Bounds on the magnetization curve of the spin-1 Heisenberg antiferromagnet on a bond-depleted triangular lattice, J = (3/4, 2/3, 1, 1)

Spins 1 sit on an infinite triangular lattice with 2/9 of its bonds removed. Its 2D cell has three sites (A1, A2, B), and A1(1,0) is A1 shifted by (1,0) cells. Each cell's seven bonds form four symmetry classes:
class 1, J₁ = 3/4: A1–A1(1,0), A2–A2(1,0) (making chains)
class 2, J₂ = 2/3: B–B(1,0) (making chains)
class 3, J₃ = 1: A1–A2, A1–A2(−1,0) (making chains)
class 4, J₄ = 1: A1–B, A2–B(0,1) (making three-site paths)
H = Σ J Sᵢ·Sⱼ − h Σ Sᶻᵢ counts each bond once, with ħ = 1. Bound the ground-state energy per site e at every h ≥ 0, and the field h* at which all spins become polarized.

Decimal bounds and ranges are rounded outwards (lower ends down, upper ends up), the cone's coefficient of sin²θ up and its highest h down. Gaps and the trial energy's size come from the rounded bounds.

Let c₁, c₂, c₃, c₄ be the mean of ⟨S·S⟩ over each class, and m that of ⟨Sᶻ⟩, which by site letter is m = (2/3)m(A) + (1/3)m(B). Then e = (1/2)c₁ + (2/9)c₂ + (2/3)c₃ + (2/3)c₄ − hm. A piece with total spin T has Tᶻ ≤ T, so any rising line under its levels, plotted against T, is an operator inequality in Tᶻ. Averaged over the piece's symmetry copies, it holds for these means in any state. S₁, S₂, … are a piece's spins as listed, and a sum of spins shares its letter with its quantum number.

The bond A1–A1(1,0) has levels −2, −1, 1 at T = 0, 1, 2, so c₁ ≥ max[−2, 2m(A) − 2, 4m(A) − 3].
The bond B–B(1,0) likewise gives c₂ ≥ max[−2, 2m(B) − 2, 4m(B) − 3].
The bond A1–A2 likewise gives c₃ ≥ max[−2, 2m(A) − 2, 4m(A) − 3].
The bond A1–B likewise gives c₄ ≥ max[−2, m(A) + m(B) − 2, 2m(A) + 2m(B) − 3].
(a) On the triangle {A1, A2, A2(−1,0)}, T = S₁+S₂+S₃ gives S₁·S₂ + S₁·S₃ + S₂·S₃ = (1/2)T(T+1) − 3. Its lowest level for each T is −3, −2, 0, 3 at T = 0, 1, 2, 3, and Tᶻ averages to 3m(A). So
  c₁ + 2c₃ ≥ max[−3, 3m(A) − 3, 6m(A) − 4, 9m(A) − 6].
(b) On the square {A1, B(1,0), B, A1(1,0)} (opposite corners first), K = S₁+S₂, L = S₃+S₄ and T = K+L give K·L = (1/2)T(T+1) − (1/2)L(L+1) − (1/2)K(K+1). Its lowest level for each T is −6, −5, −3, 0, 4 at T = 0, 1, 2, 3, 4, and Tᶻ averages to 2m(A) + 2m(B). So
  c₁ + c₂ + 2c₄ ≥ max[−6, 2m(A) + 2m(B) − 6, 4m(A) + 4m(B) − 7, 6m(A) + 6m(B) − 9, 8m(A) + 8m(B) − 12].
(c) On the 5-site piece {A1, B, A2, A1(1,0), A2(−1,0)}, K = S₄+S₅, L = S₃+K, M = S₂+L and T = S₁+M give 2S₁·M + S₃·K = T(T+1) − M(M+1) + (1/2)L(L+1) − (1/2)K(K+1) − 3. Its lowest level for each T is −7, −9, −9, −8, 0, 10 at T = 0, 1, 2, 3, 4, 5, and Tᶻ averages to 4m(A) + m(B). So
  3c₁ + 5c₃ + 2c₄ ≥ max[−9, 4m(A) + m(B) − 11, 32m(A) + 8m(B) − 32, 40m(A) + 10m(B) − 40].
(d) On the four-arm star {B, A1, A2(0,−1), B(1,0), B(−1,0)}, K = S₂+S₃+S₄+S₅ and T = S₁+K give S₁·K = (1/2)T(T+1) − (1/2)K(K+1) − 1. Its lowest level for each T is −2, −3, −4, −5, −1, 4 at T = 0, 1, 2, 3, 4, 5, and Tᶻ averages to 2m(A) + 3m(B). So
  2c₂ + 2c₄ ≥ max[−5, 8m(A) + 12m(B) − 17, 10m(A) + 15m(B) − 21].

Minimizing e under these, with c₁ ≤ 1, c₂ ≤ 1, c₃ ≤ 1, c₄ ≤ 1, |m(A)| ≤ 1 and |m(B)| ≤ 1, gives a broken line:
h | optimal c₁, c₂, c₃, c₄ | optimal m(A), m(B) | e ≥
0 to 5/9 | −3/2, −1/2, −1/10, −2 | 1/4, −1/4 | −407/180 − (1/12)h
5/9 to 1 | −13/10, −7/10, −3/10, −9/5 | 7/20, −3/20 | −397/180 − (11/60)h
1 to 5/4 | −6/5, −4/5, −2/5, −17/10 | 1/3, −1/30 | −98/45 − (19/90)h
5/4 to 43/16 | −1, −1, −3/5, −3/2 | 4/15, 7/30 | −191/90 − (23/90)h
43/16 to 44/15 | −35/59, −67/59, −53/59, −161/118 | 12/59, 51/118 | −2185/1062 − (33/118)h
44/15 to 10/3 | −1/3, −11/9, −5/6, −23/18 | 1/3, 7/18 | −299/162 − (19/54)h
10/3 to 11/3 | −1/3, −1, −5/6, −7/6 | 1/3, 1/2 | −31/18 − (7/18)h
11/3 to 16/3 | −2/3, −1/3, −2/3, −1 | 1/3, 2/3 | −41/27 − (4/9)h
16/3 to 11/2 | 0, −1, −1/2, −1 | 1/2, 1/2 | −11/9 − (1/2)h
11/2 to 17/3 | 1/3, −1, −1/6, −2/3 | 2/3, 1/2 | −11/18 − (11/18)h
17/3 to 20/3 | −1/3, 1/3, 1/6, 0 | 2/3, 5/6 | 1/54 − (13/18)h
20/3 to 15/2 | −1/3, 1, 1/6, 1/3 | 2/3, 1 | 7/18 − (7/9)h
above 15/2 | 1, 1, 1, 1 | 1, 1 | 37/18 − h
As e is concave in h, and its slope is at least −1, only the corners need proof, each by a positive combination of the inequalities. For example:
  h = 0: e = (7/90)c₄ + (1/10)(c₁ + c₂ + 2c₄) + (2/15)(3c₁ + 5c₃ + 2c₄) + (11/90)(c₂ + c₄) ≥ −7/45 − 3/5 − 6/5 − 11/36 = −407/180
  h = 10/3: e = (1/18)(c₂ − 2m(B)) + (1/3)(c₄ − m(A) − m(B)) + (7/27)(c₁ + 2c₃ − 3m(A)) + (2/27)(c₁ + 2c₃ − 6m(A)) + (1/6)(c₁ + c₂ + 2c₄ − 4m(A) − 4m(B)) ≥ −1/9 − 2/3 − 7/9 − 8/27 − 7/6 = −163/54
  h = 15/2: e = (5/18)(−m(B)) + (1/6)(c₁ − 4m(A)) + (2/9)(c₂ − 4m(B)) + (2/3)(c₄ − 2m(A) − 2m(B)) + (1/3)(c₁ + 2c₃ − 9m(A)) ≥ −5/18 − 1/2 − 2/3 − 2 − 2 = −49/9

Trial states give upper bounds. In the cone state the spins have azimuth 0° at A1, 105° at A2, 180° at B, advancing by 210° and 105° per cell along the axes, and one polar angle θ. So e ≤ −1.4646 sin²θ + (37/18) cos²θ − h cos θ, which is least at cos θ ≈ 0.1420 h, up to 1.
State 1 has all spins up: c₁ = 1, c₂ = 1, c₃ = 1, c₄ = 1 and m = 1, so e ≤ 37/18 − h.

The pieces are added one at a time below. Gaps are relative to 1.464, the size of the trial energy at h = 0. The last column is what the inequalities allow once e is at most the trial energy, before that is rounded.
h | e ≥ from bonds | with (a) | with (b) | with (c) | with (d) | e ≤ | gap | m over its saturated value
0 | −4.112 | −3.112 | −2.778 | −2.445 | −2.262 | −1.464 (cone) | 55% | ≤ 0.46
2 | −4.112 | −3.112 | −2.778 | −2.691 | −2.634 | −1.748 (cone) | 61% | ≤ 0.64
4 | −4.223 | −3.445 | −3.297 | −3.297 | −3.297 | −2.600 (cone) | 48% | 0.08 to 0.82
6 | −5.056 | −4.389 | −4.315 | −4.315 | −4.315 | −4.021 (cone) | 20% | 0.37 to 0.95

Above h = 15/2 the lower bound equals the polarized state's energy, so h* ≤ 15/2. The cone is lower than that state up to h = 7.040. So 7.040 ≤ h* ≤ 7.500.